Boundary terms in a cluster bound for the Hubbard model on a chain with triangles, 7-rings and four sites per cell at n = 1

Spin-½ electrons move on an infinite one-dimensional lattice with sites A, B, C and D in each cell. Each cell's bonds, with the far end's cell offset in brackets, are of four types:
  α: B–C, C–D
  β: B–D
  γ: A–B(1), D–A(1)
  δ: B–D(1)
Coordination numbers are 2 for A and C, and 4 for B and D.

  H = −Σ_bonds t T_ij + Σ_sites U d_i,

with T_ij = Σ_σ (c†_iσ c_jσ + h.c.), n_i = n_i↑ + n_i↓ and d_i = n_i↑ n_i↓. Here t = 1 and U = 4. There is n = 1 electron per site, and e is the ground-state energy per site.

Take the cluster A0 B0 C0 D0 B1 D1, with sites numbered 1 to 6 in that order. Sites are named by position, so B1 is site B of cell 1. Which equalities between the means of equivalent operators raise its lower bound on e most, starting from equal weights?

Bounds are rounded outwards (lower ones down, upper ones up). Gaps and percentages come from the printed numbers.

Averaging a ground state over the lattice's symmetries keeps its energy and gives equivalent terms equal means. The equivalent sites are B ~ D. So if a cluster operator h has the same total coefficient, for each type of term, as one cell of H − μ Σ n_i, then 4e − 4μ = ⟨h⟩, which is at least the lowest level λ of h over all sectors of particle number and Sᶻ. Each bound has its own best μ, and a cluster's means refer to a mixture of the lowest states of h with the right density. The cluster has the bonds α 23 34, β 24 56, γ 15, δ 26. Equal weights give
  h = −(T_23 + T_26 + T_34) − 0.5(T_24 + T_56) − 2 T_15 + 4(d_1 + d_3) + 2(d_2 + d_4 + d_5 + d_6) − μ[(n_1 + n_3) + 0.5(n_2 + n_4 + n_5 + n_6)],
and e ≥ −1.3742 at μ ≈ 2.33. The largest sector has 400 states. Some of the means that should agree are (uncertified)
  d_2 0.162, d_4 0.086, d_5 0.158, d_6 0.198;
  T_23 0.690, T_34 1.526;
  T_24 0.269, T_56 0.304;
  n_2 0.997, n_4 0.930, n_5 0.984, n_6 1.089.

Upper bounds come from trial states. Uncorrelated sites, filled at random so as to minimize just the on-site terms, have energy 0. A Hartree–Fock state in a doubled cell (local spins up to 0.38, hardly any net spin) gives e ≤ −0.5950. Matrix-product states of bond dimension 16, 40 and 100 give e ≤ −0.5857, −0.6484 and −0.6860. A gap is the distance from a lower bound to −0.6860, relative to the energy 0.6860 gained over the uncorrelated sites.

If operators F and G are equivalent in the lattice, a multiple of F − G may be added to h, and the best one forces ⟨F⟩ = ⟨G⟩. We write S_i for the spin at i, X_ij = Σ_σ (c†_iσ c_jσ + h.c.) n_i,−σ, Y_ij = Σ_σ (c†_iσ c_jσ + h.c.)(n_i,−σ − n_j,−σ)² and S_ij = ½ c†_i σ c_j + h.c. (σ being the Pauli matrices). For the five types of operator whose means disagree most, among simple ones on up to three orbitals, imposing just the most violated relation gives
  Y_34 − Y_23, with mean 0.958: e ≥ −1.3310;
  n_2 T_34 − n_4 T_23, with mean 0.938: e ≥ −1.3396;
  n_1 T_34 − n_1 T_23, with mean 0.853: e ≥ −1.3385;
  T_34 − T_23, with mean 0.836: e ≥ −1.3354;
  T_25 − T_46, with mean 0.582: e ≥ −1.3448.
Each step below makes such trials and keeps the best, reoptimizing all coefficients. An arrow is a translation, and ~ another symmetry.
step | F | G | their sites | ⟨F⟩, ⟨G⟩ before | both after | lower bound | its rise as a share of the starting gap
1 | Y_34 | Y_23 | C0 D0 ~ B0 C0 | 1.408, 0.450 | 0.943 | −1.3310 | 6.3%
2 | T_25 | T_46 | B0 B1 ~ D0 D1 | 0.024, −0.773 | −0.143 | −1.2965 | 5.0%
3 | n_6 S_2·S_5 | n_2 S_4·S_6 | D1 B0 B1 ~ B0 D0 D1 | 0.001, −0.347 | −0.015 | −1.2810 | 2.3%
4 | d_5 T_26 | d_4 T_26 | B1 B0 D1 ~ D0 B0 D1 | 0.218, 0.074 | 0.153 | −1.2675 | 2.0%
5 | n_4 T_26 | n_5 T_26 | D0 B0 D1 ~ B1 B0 D1 | 1.372, 1.208 | 1.229 | −1.2536 | 2.0%
6 | T_14 | T_12 | A0 D0 ~ A0 B0 | 0.069, −0.161 | −0.063 | −1.2491 | 0.7%
7 | X_42 | X_56 | D0 B0 ~ B1 D1 | 0.265, 0.096 | 0.162 | −1.2427 | 0.9%
8 | Y_56 | Y_24 | B1 D1 → B0 D0 | 0.197, 0.120 | 0.162 | −1.2410 | 0.2%
9 | n_1 S_2·S_3 | n_1 S_3·S_4 | A0 B0 C0 ~ A0 C0 D0 | −0.214, −0.282 | −0.243 | −1.2391 | 0.3%
10 | S_6·S_24 | S_2·S_56 | D1 B0 D0 ~ B0 B1 D1 | 0.088, 0.024 | 0.043 | −1.2373 | 0.3%
11 | n_5 n_6 | n_2 n_4 | B1 D1 → B0 D0 | 1.021, 0.923 | 0.977 | −1.2355 | 0.3%
12 | n_5 d_2 | n_4 d_6 | B1 B0 ~ D0 D1 | 0.159, 0.103 | 0.142 | −1.2284 | 1.0%
13 | n_4 n_6 | n_2 n_5 | D0 D1 ~ B0 B1 | 1.035, 0.957 | 0.989 | −1.2245 | 0.6%
14 | d_2 T_34 | d_4 T_23 | B0 C0 D0 ~ D0 B0 C0 | 0.133, 0.081 | 0.110 | −1.2226 | 0.3%
15 | X_25 | X_64 | B0 B1 ~ D1 D0 | −0.037, −0.104 | −0.062 | −1.2210 | 0.2%

At step 5 the largest mismatch, 0.257 between n_2 T_14 and n_4 T_12, would have gained 0.0045, against 0.0139 for the one kept. Steps 1, 2, 3, 4, 5, 6, 7, 8, 9, 10, 11, 12, 13, 14 and 15 bring in operators that h did not contain. Rounded to three decimals, the final certificate, at μ = 2.372, adds to h
  0.204(Y_34 − Y_23) + 0.159(T_25 − T_46) + 0.12(n_6 S_2·S_5 − n_2 S_4·S_6) + 0.781(d_5 T_26 − d_4 T_26) + 0.369(n_4 T_26 − n_5 T_26) + 0.191(T_14 − T_12) + 0.273(X_42 − X_56) + 0.17(Y_56 − Y_24) + 0.114(n_1 S_2·S_3 − n_1 S_3·S_4) + 0.172(S_6·S_24 − S_2·S_56) + 0.263(n_5 n_6 − n_2 n_4) + 1.222(n_5 d_2 − n_4 d_6) + 0.525(n_4 n_6 − n_2 n_5) + 0.311(d_2 T_34 − d_4 T_23) + 0.199(X_25 − X_64).
With 0, 1, 2, … electrons the lowest levels are about 0.00, −3.91, −7.59, −10.69, −13.49, −14.372, −14.372, −14.371, −14.370, −12.52, −10.16, −6.86, −2.98. The proved minimum gives e ≥ [−14.3723 + 2.372 × 4]/4 ≥ −1.2211. A separate certificate, not shown, has less rounded coefficients, and its own minimum over all particle numbers gives −1.2210.

Optimizing the weights of H's terms imposes 8 relations and gives −1.2796. Whole families, with P_ij = c†_i↑ c†_i↓ c_j↓ c_j↑ + h.c. and R_kij = c†_k↑ c†_k↓ (c_i↓ c_j↑ + c_j↓ c_i↑) + h.c., add to that:
family | more relations | lower bound | share of that gap closed
+ X_ij | 11 | −1.2238 | 9.4%
+ d_k T_ij | 11 | −1.2352 | 7.5%
+ n_k T_ij | 11 | −1.2382 | 7.0%
+ S_k·S_ij | 11 | −1.2388 | 6.9%
+ T_ij | 2 | −1.2403 | 6.6%
+ Y_ij | 4 | −1.2426 | 6.2%
+ R_kij | 11 | −1.2453 | 5.8%
+ n_k S_i·S_j | 11 | −1.2590 | 3.5%
+ d_k S_i·S_j | 11 | −1.2591 | 3.5%
+ S_i·S_j | 4 | −1.2610 | 3.1%
+ n_i d_j | 11 | −1.2674 | 2.1%
+ n_k n_i n_j | 3 | −1.2684 | 1.9%
+ n_i n_j | 4 | −1.2695 | 1.7%
+ P_ij | 4 | −1.2737 | 1.0%
+ d_i d_j | 4 | −1.2751 | 0.8%
+ the families on up to two orbitals together | 44 | −1.2104 | 12%
+ the families on up to three orbitals together | 113 | −1.2057 | 12%
The first eight families' largest mismatches at the optimized weights are X_25 0.020 against X_64 −0.621; d_6 T_25 −0.021 against d_2 T_46 −0.220; n_4 T_25 0.038 against n_5 T_46 −1.099; S_6·S_24 0.342 against S_2·S_56 −0.017; T_25 0.035 against T_46 −1.060; Y_25 0.016 against Y_46 −0.781; R_256 0.008 against R_624 −0.294; n_6 S_2·S_5 0.002 against n_2 S_4·S_6 −0.259.
The last row took 12 s from a warm start, and the 15 chosen relations reach 91% of its gain over their starting point.

The gap 0.5197 of the best bound splits among the terms of H by the difference of their uncertified means:
term | coefficient per site | mean in the bound | in the best trial state | part of the gap
d_i on A | 1 | 0.1518 | 0.1248 | −0.0270
d_i on B and D | 2 | 0.1516 | 0.1372 | −0.0288
d_i on C | 1 | 0.1219 | 0.0762 | −0.0457
T_ij on α bonds | −0.5 | 0.9547 | 0.9059 | 0.0244
T_ij on β bonds | −0.25 | 0.2683 | 0.3298 | −0.0154
T_ij on γ bonds | −0.5 | 1.7954 | 0.8994 | 0.4480
T_ij on δ bonds | −0.25 | 1.3616 | 0.7055 | 0.1640
These approximate parts add up to 0.5195.

Result: −1.2057 ≤ e ≤ −0.6860, a gap of 76%. The lower bound comes from adding the families on up to three orbitals together, by a separate certificate that is not shown. The best mean-field energy found, −0.5950, is too high by 0.0910 to 0.6107.